The low levels of He₂H₆⁹⁺ as a piece of the simple cubic lattice

Nuclei 1–8, of charges 1, 1, 2, 2, 1, 1, 1, 1, are fixed at (0,0,0), (0,0,1), (0,1,0), (1,0,1), (1,1,0), (1,1,1), (1,2,0) and (2,1,1), in units of 1.2. An electron in ℝ³, at distances r₁, …, r₈ from them, has H = −½Δ − 1/r₁ − 1/r₂ − 2/r₃ − 2/r₄ − 1/r₅ − 1/r₆ − 1/r₇ − 1/r₈ in atomic units. Which levels lie below −4.205, and in what order?

Bounds are rounded outwards (lower ones down, upper ones up). Gaps come from the printed bounds.

The point group C₂ makes the sites within {1,2}, {3,4}, {5,6} and {7,8} equivalent. Its 2 symmetry sectors are named here by a function that belongs to each, about the centroid, (s) being the invariant one. The second level of (s) is called 2(s). One s orbital on each of the 8 sites spans 4×(s) and 4×(z), and the 24 p orbitals span 12×(s) and 12×(z).

The table gives the distances Rᵢⱼ and, from their unrounded values, the potential of the other charges Zⱼ and ⟨H⟩ (rounded up) in each nucleus's own 1s orbital.
site | to 1 | to 2 | to 3 | to 4 | to 5 | to 6 | to 7 | to 8 | Σ Zⱼ/Rᵢⱼ | 1s energy
1 | 0 | 1.2 | 1.2 | 1.70 | 1.70 | 2.08 | 2.68 | 2.94 | 5.46 | −5.26
3 | 1.2 | 1.70 | 0 | 2.08 | 1.2 | 1.70 | 1.70 | 2.68 | 4.77 | −6.71
5 | 1.70 | 2.08 | 1.2 | 1.70 | 0 | 1.2 | 1.2 | 1.70 | 6.17 | −5.76
7 | 2.68 | 2.94 | 1.70 | 2.68 | 1.2 | 1.70 | 0 | 2.08 | 4.54 | −4.66

By Birman–Schwinger, the levels below −(2.9)²/2 are as many as the eigenvalues above 2.9 of Σ ZᵢPᵢₙ/n, where Zᵢ is site i's charge and Pᵢₙ projects on its shell n of Sturmians (hydrogen orbitals with exponent 2.9) in the inner product of −½Δ + 4.205. Past shell N, replacing 1/n by 0 can only lower that count, and by 1/(N+1) only raise it. The larger count is finite once 10/(N+1) < 2.9, from N = 3 on. Interval arithmetic gives these numbers of levels in each sector, and of states in all:
N | (s) | (z) | states | time
2 | ≥1 | ≥0 | ≥1 | 6 ms
3 | 1–9 | 1–8 | 2–17 | 20 ms
4 | 2–4 | 2–4 | 4–8 | 50 ms
6 | 4 | 3 | 7 | 0.2 s
So exactly 7 states, not counting spin, lie below −4.205.

Moving the exponent from 2.9 until a count changes encloses each level E.
level | N=4 (0.3 s) | N=6 (0.8 s) | N=8 (4.2 s) | functions | last gap/(−E)
1(s) | [−7.72, −6.74] | [−7.47, −7.28] | [−7.429, −7.358] | 816 | 1%
2(s) | [−6.12, −4.93] | [−5.91, −5.74] | [−5.875, −5.829] | 816 | 0.8%
3(s) | [−5.70, −3.35] | [−5.16, −4.59] | [−5.05, −4.85] | 816 | 4%
4(s) | [−4.75, −3.30] | [−4.49, −4.30] | [−4.46, −4.42] | 816 | 0.9%
1(z) | [−7.25, −5.36] | [−6.77, −6.34] | [−6.68, −6.51] | 816 | 3%
2(z) | [−5.32, −4.43] | [−5.15, −5.02] | [−5.121, −5.089] | 816 | 0.6%
3(z) | [−5.02, −3.23] | [−4.74, −4.46] | [−4.695, −4.632] | 816 | 1%
Of 12 pairs of levels in different sectors, these columns order 3, 9 and 12. N = 8 proves 1(s) < 1(z) < 2(s) < 2(z) < 3(s) < 3(z) < 4(s).

The first excitation, to 1(z), costs between 0.678 and 0.919.

With all lengths times 0.5, N = 8 gives 1(s) in [−12.627, −12.600], 1(z) in [−9.466, −9.407], 2(s) in [−8.780, −8.759], 2(z) in [−7.469, −7.457], 3(s) in [−6.040, −6.019], 3(z) in [−5.825, −5.783] and 4(s) in [−5.696, −5.641]. So these levels have the same order at both sizes.